Temple and Schur bounds for Mn₃Cr₂ as a triangular bipyramid

Sites 1, 2, 3 are Mn²⁺ (s = 5/2); sites 4, 5 are Cr³⁺ (s = 3/2). H = Σ J Sᵢ·Sⱼ over 9 bonds (model values, cm⁻¹):
J = 12 on 1–4, 1–5, 2–5, 3–4, 3–5
J = 10 on 2–4
J = 4 on 1–2, 1–3
J = 3 on 2–3
Bound E(S), the lowest energy of total spin S, and find the ground state's spin.

Bounds are rounded outwards (lower ones down, upper ones up), and the squared elements w and the terms of Schur's sum are rounded up. Errors and differences come from the printed numbers.

With S(…) summing spins, H is H₀ = 3 S₂·S₃ + 4 S₁·S(2,3) + 12 S(1,2,3)·S(4,5) plus V = −2 S₂·S₄. If S(2,3), S(1,2,3) and S(4,5) have spins a, b and c, H₀ has Kambe's levels ε = −0.5 a(a+1) − 4 b(b+1) − 6 c(c+1) + 6 S(S+1) − 43.75. Also −2 S₂·S₄ ≥ −2×(5/2)×(3/2) = −7.5.

By Weyl, a sector's nth level is at least its nth ε − 7.5; ρ is this bound for n = 2. Its first Kambe state has ⟨H⟩ = η ≥ E, where each bond of V adds J × projection factors × the dot product of the groups it joins. V's squared elements w to other states follow from 6j symbols, and only nonzero ones are listed. Temple gives E ≥ η − Σw/(ρ − η) if η < ρ. The Schur complement gives E ≥ L if L < ρ and Σ w/(ε − 7.5 − L) ≤ η − L.

S = 9/2, 61 multiplets: (a, b, c) = (5, 15/2, 3) at ε = −237.25, (5, 13/2, 3) at −177.25, (4, 13/2, 3) at −172.25, (5, 13/2, 2) at −141.25, …
  η = −237.25 − 2×(1/3)×(1/2)×(−51/2) = −228.75, and ρ = −184.75.
  To (5, 13/2, 3) at −177.25: w = 2²×3/14 < 0.85715
  To (4, 13/2, 3) at −172.25: w = 2²×9/14 < 2.5715
  To (5, 13/2, 2) at −141.25: w = 2²×5/14 < 1.4286
  To (4, 13/2, 2) at −136.25: w = 2²×15/14 < 4.2858
  Temple: E ≥ −228.75 − 9.14305/44 ≥ −228.958.
  Schur: L = −228.89 works, as 0.85715/44.14 + 2.5715/49.14 + 1.4286/80.14 + 4.2858/85.14 ≤ 0.01942 + 0.05234 + 0.01783 + 0.05034 = 0.13993 ≤ 0.14.

S = 7/2, 68 multiplets: (a, b, c) = (5, 13/2, 3) at ε = −231.25, (4, 13/2, 3) at −226.25, (5, 11/2, 3) at −179.25, (4, 11/2, 3) at −174.25, …
  η = −231.25 − 2×(14/39)×(1/2)×(−45/2) = −11605/52, between −223.1731 and −223.173, and ρ = −233.75.
  To (4, 13/2, 3) at −226.25: w = 2²×675/2704 < 0.9986
  To (5, 11/2, 3) at −179.25: w = 2²×945/2704 < 1.398
  To (4, 11/2, 3) at −174.25: w = 2²×735/1352 < 2.175
  To (5, 11/2, 2) at −143.25: w = 2²×135/208 < 2.597
  To (4, 11/2, 2) at −138.25: w = 2²×105/104 < 4.039
  Temple fails, as η ≥ ρ.
  Schur: L = −233.845 works, as 0.9986/0.095 + 1.398/47.095 + 2.175/52.095 + 2.597/83.095 + 4.039/88.095 ≤ 10.5116 + 0.0297 + 0.0418 + 0.0313 + 0.0459 = 10.6603 ≤ 10.6719.

S = 5/2, 66 multiplets: (a, b, c) = (5, 11/2, 3) at ε = −221.25, (4, 11/2, 3) at −216.25, (3, 11/2, 3) at −212.25, (5, 9/2, 3) at −177.25, …
  η = −221.25 − 2×(57/143)×(1/2)×(−39/2) = −9393/44, between −213.4773 and −213.4772, and ρ = −223.75.
  To (4, 11/2, 3) at −216.25: w = 2²×56/121 < 1.852
  To (5, 9/2, 3) at −177.25: w = 2²×189/484 < 1.562
  To (4, 9/2, 3) at −172.25: w = 2²×637/1452 < 1.755
  To (5, 9/2, 2) at −141.25: w = 2²×189/220 < 3.437
  To (4, 9/2, 2) at −136.25: w = 2²×637/660 < 3.861
  Temple fails, as η ≥ ρ.
  Schur: L = −223.931 works, as 1.852/0.181 + 1.562/39.181 + 1.755/44.181 + 3.437/75.181 + 3.861/80.181 ≤ 10.2321 + 0.0399 + 0.0398 + 0.0458 + 0.0482 = 10.4058 ≤ 10.4537.

Diagonalization certifies −228.869458 ≤ E(9/2) ≤ −228.869457. Errors from that upper end, relative to η − E ≈ −228.75 + 228.869457 = 0.119457, with Schur and Ritz keeping the lowest Kambe states exactly:
  Weyl: ≥ −244.75 (13294%)
  Temple: ≥ −228.958 (74%)
  1 state: ≥ −228.89 (17%), ≤ −228.75 (100%)
  2 states: ≥ −228.887 (15%), ≤ −228.764 (88%)
  3 states: ≥ −228.8781 (7.2%), ≤ −228.806 (53%)
  5 states: ≥ −228.869473 (0.013%), ≤ −228.86917 (0.24%)
  9 states: ≥ −228.869468 (<0.01%), ≤ −228.86925 (0.17%)
With the true second level, about −171.258, in place of ρ, Temple's formula would give −228.75 − 9.14305/57.492 ≈ −228.909, an error of 33%.

For other spins Weyl gives E(3/2) ≥ −214.75 from (5, 9/2, 3), E(1/2) ≥ −196.75 from (5, 7/2, 3), E(11/2) ≥ −178.75 from (5, 15/2, 3), and no less for the rest. That leaves S = 7/2 and 9/2 open. With every sector diagonalized, E(9/2) ≤ −228.869457 and any other spin has E ≥ −223.5911, so 9/2 is lowest, by at least 5.278357 cm⁻¹.